Ground-state bootstrap of an anharmonic well in a magnetic field

A spinless particle of unit mass and charge moves in ℝ², with ħ = 1, in a uniform field B = 3 across the plane. H = ½(p − A)² + V, with A = ½B(−y, x) and
  V = −(x² + y²) + 0.1(x² + y²)² − 3x²y² + 0.1(x² + y²)³.
Bound the ground energy E₀ on both sides.

Bounds, including those on V and trial energies, are rounded outwards (lower ones down, upper ones up). Widths, growth factors and percentages come from the printed numbers, and keep two significant digits.

Expanded,
  H = 0.5p_x² + 0.5p_y² − 1.5xp_y + 1.5yp_x + 0.1x⁶ + 0.3x⁴y² + 0.3x²y⁴ + 0.1y⁶ + 0.1x⁴ − 2.8x²y² + 0.1y⁴ + 0.125x² + 0.125y².
Means are averaged over the symmetries (x, y) → (−x, −y); y → −y with complex conjugation; (x, y) → (y, −x). The equations of motion are
  i[H, x] = p_x + 1.5y
  i[H, y] = p_y − 1.5x
  i[H, p_x] = 1.5p_y − 0.6x⁵ − 1.2x³y² − 0.6xy⁴ − 0.4x³ + 5.6xy² − 0.25x
  i[H, p_y] = −1.5p_x − 0.6x⁴y − 1.2x²y³ − 0.6y⁵ + 5.6x²y − 0.4y³ − 0.25y
and stationarity gives
  O = xp_x: ⟨p_x²⟩ + 1.5⟨xp_y⟩ + 1.5⟨yp_x⟩ − 0.6⟨x⁶⟩ − 1.2⟨x⁴y²⟩ − 0.6⟨x²y⁴⟩ − 0.4⟨x⁴⟩ + 5.6⟨x²y²⟩ − 0.25⟨x²⟩ = 0
  O = yp_y: ⟨p_y²⟩ − 1.5⟨xp_y⟩ − 1.5⟨yp_x⟩ − 0.6⟨x⁴y²⟩ − 1.2⟨x²y⁴⟩ − 0.6⟨y⁶⟩ + 5.6⟨x²y²⟩ − 0.4⟨y⁴⟩ − 0.25⟨y²⟩ = 0
No operator lowers the ground energy, so ⟨O†[H, O]⟩ ≥ 0:
  O = x − iy: −⟨xp_y⟩ + ⟨yp_x⟩ + 1.5⟨x²⟩ + 1.5⟨y²⟩ + 1 ≥ 0
  O = p_x + ip_y: −1.5⟨p_x²⟩ − 1.5⟨p_y²⟩ + 0.6⟨x⁵p_y⟩ − 0.6⟨x⁴yp_x⟩ + 1.2⟨x³y²p_y⟩ − 1.2⟨x²y³p_x⟩ + 0.6⟨xy⁴p_y⟩ − 0.6⟨y⁵p_x⟩ + 0.4⟨x³p_y⟩ + 5.6⟨x²yp_x⟩ − 5.6⟨xy²p_y⟩ − 0.4⟨y³p_x⟩ + 0.25⟨xp_y⟩ − 0.25⟨yp_x⟩ + 1.8⟨x⁴⟩ + 3.6⟨x²y²⟩ + 1.8⟨y⁴⟩ − 2.2⟨x²⟩ − 2.2⟨y²⟩ + 0.25 ≥ 0
  O = p_x − ip_y: 1.5⟨p_x²⟩ + 1.5⟨p_y²⟩ − 0.6⟨x⁵p_y⟩ + 0.6⟨x⁴yp_x⟩ − 1.2⟨x³y²p_y⟩ + 1.2⟨x²y³p_x⟩ − 0.6⟨xy⁴p_y⟩ + 0.6⟨y⁵p_x⟩ − 0.4⟨x³p_y⟩ − 5.6⟨x²yp_x⟩ + 5.6⟨xy²p_y⟩ + 0.4⟨y³p_x⟩ − 0.25⟨xp_y⟩ + 0.25⟨yp_x⟩ + 1.8⟨x⁴⟩ + 3.6⟨x²y²⟩ + 1.8⟨y⁴⟩ − 2.2⟨x²⟩ − 2.2⟨y²⟩ + 0.25 ≥ 0
  O = p_x − ix: −⟨p_x²⟩ + 1.5⟨xp_y⟩ − 1.5⟨yp_x⟩ − 0.6⟨x⁶⟩ − 1.2⟨x⁴y²⟩ − 0.6⟨x²y⁴⟩ + 1.1⟨x⁴⟩ + 7.4⟨x²y²⟩ + 0.3⟨y⁴⟩ + 0.35⟨x²⟩ − 2.8⟨y²⟩ + 0.625 ≥ 0
  O = p_y − iy: −⟨p_y²⟩ + 1.5⟨xp_y⟩ − 1.5⟨yp_x⟩ − 0.6⟨x⁴y²⟩ − 1.2⟨x²y⁴⟩ − 0.6⟨y⁶⟩ + 0.3⟨x⁴⟩ + 7.4⟨x²y²⟩ + 1.1⟨y⁴⟩ − 2.8⟨x²⟩ + 0.35⟨y²⟩ + 0.625 ≥ 0
Products of x and p are Weyl-ordered.

The lowest Landau level and V ≥ −8.751, which a sum of squares proves, give E₀ ≥ −7.251. With mixed moments, H equals −9.6 + Σ v†Gv, where the positive pivots of G's Gaussian elimination show that it is a sum of squares:
  v = (x², 1), G = [1.602, −3.52; −3.52, 8.197], pivots ≈ 1.6, 0.46
    v†Gv = 1.602x⁴ − 7.04x² + 8.197
  v = (p_y, ip_x, iy³, xy², x³, iy, x), G = [0.5, −0.085, −0.219, 0, 0, −0.237, −0.75; −0.085, 0.5, 0, 0.371, 0.205, 0.75, −1.64; −0.219, 0, 0.1, −0.0284, −0.0156, 0.05, 0.464; 0, 0.371, −0.0284, 0.3, 0.15, 0.543, −1.4; 0, 0.205, −0.0156, 0.15, 0.1, 0.3, −0.751; −0.237, 0.75, 0.05, 0.543, 0.3, 1.153, −2.23; −0.75, −1.64, 0.464, −1.4, −0.751, −2.23, 7.78], pivots ≈ 0.50, 0.49, 0.0012, 0.017, 0.011, 0.0029, 0.016
    v†Gv = 0.5p_x² + 0.5p_y² − 1.5xp_y + 1.5yp_x + 0.1x⁶ + 0.3x⁴y² + 0.3x²y⁴ + 0.1y⁶ − 1.502x⁴ − 2.8x²y² + 0.1y⁴ + 7.165x² + 0.125y² + 1.403
So E₀ ≥ −9.6.

By themselves, squares O†O with O above weight 3 add nothing, since their leading terms can't cancel. They count in the rows that impose both ⟨O†O⟩ ≥ 0 and ⟨O†[H, O]⟩ ≥ 0. The weights are 1 for x and y and 3 for each momentum. The table has the least and greatest ⟨H⟩ that the constraints allow, for all O up to a weight, from exactly checked semidefinite duals. The width between them is relative to E₀ − min V ≈ 5.44.

constraints | free moments | lower | upper | width | seconds
squares only | 9 | −6.03 | none | — | 0.04
both, weight 3 | 11 | −6.03 | 0.73 | 1.2 | 0.1
both, weight 4 | 18 | −3.75 | 0.50 | 0.78 | 0.2
both, weight 5 | 28 | −3.46 | −1.00 | 0.45 | 0.4
both, weight 6 | 37 | −3.334 | −1.83 | 0.28 | 1
both, weight 7 | 52 | −3.3169 | −3.223 | 0.017 | 3
both, weight 8 | 67 | −3.3150 | −3.292 | 0.0042 | 9
both, weight 9 | 86 | −3.31461 | −3.3118 | 5.2×10⁻⁴ | 27
both, weight 10 | 106 | −3.31429 | −3.3118 | 4.6×10⁻⁴ | 71

A trial state with 46 oscillator states a mode gives E₀ ≤ −3.31388. With constraints left out at weight 7, each bound's distance from the opposite end of the best interval, [−3.31429, −3.31388], grows by the factor in brackets:

restriction | lower | upper
momenta appear in no product | −3.65 (×110) | 0.32 (×40)
no product of two momenta | −3.334 (×6.7) | −2.51 (×8.8)
no O above weight 3 mixes variables | −3.63 (×100) | −0.72 (×28)
⟨O†[H, O]⟩ ≥ 0 only to weight 6, stationarity kept | −3.3178 (×1.3) | −3.07 (×2.7)
⟨O†O⟩ only to weight 6 | −3.3185 (×1.5) | −2.99 (×3.6)

With ⟨H⟩ at most the trial state's energy, the constraints bound other means, beside uncertified values.

mean of | certified at weight 7 | an optimum with squares only
L = xp_y − yp_x | [6.053, 6.112] | 6.63
x² + y² | [4.261, 4.280] | 4.78
(x² + y²)² | [19.87, 20.00] | 22.85

The trial states (x + iy)ᵐ exp(−(x² + y²)/4v) have energies
  m = 0: 0.25/v + 0.25v − 2.2v² + 4.8v³ ≤ 0.660 at v = 0.45
  m = 1: 0.5/v − 1.5 + 0.5v − 6.6v² + 19.2v³ ≤ 0.106 at v = 0.37
  m = 2: 0.75/v − 3 + 0.75v − 13.2v² + 48v³ ≤ −0.195 at v = 0.32
  m = 3: 1/v − 4.5 + v − 22v² + 96v³ ≤ −0.270 at v = 0.29
  m = 4: 1.25/v − 6 + 1.25v − 33v² + 168v³ ≤ −0.145 at v = 0.26
At B = 0, weight 7 and a trial state put the ground energy in [−3.5771, −3.5750], so the diamagnetic shift is in [0.26071, 0.26322]. Keeping the zero-field state adds B²⟨x² + y²⟩/8 ≈ 4.71, which is 1700% above the shift's upper bound. In other fields, at weight 7:

B | E₀ | ⟨xp_y − yp_x⟩
1.5 | [−3.507, −3.436] | [2.91, 3.03]
4.5 | [−3.04, −2.85] | [8.95, 9.31]
6 | [−2.67, −2.45] | [12.11, 12.61]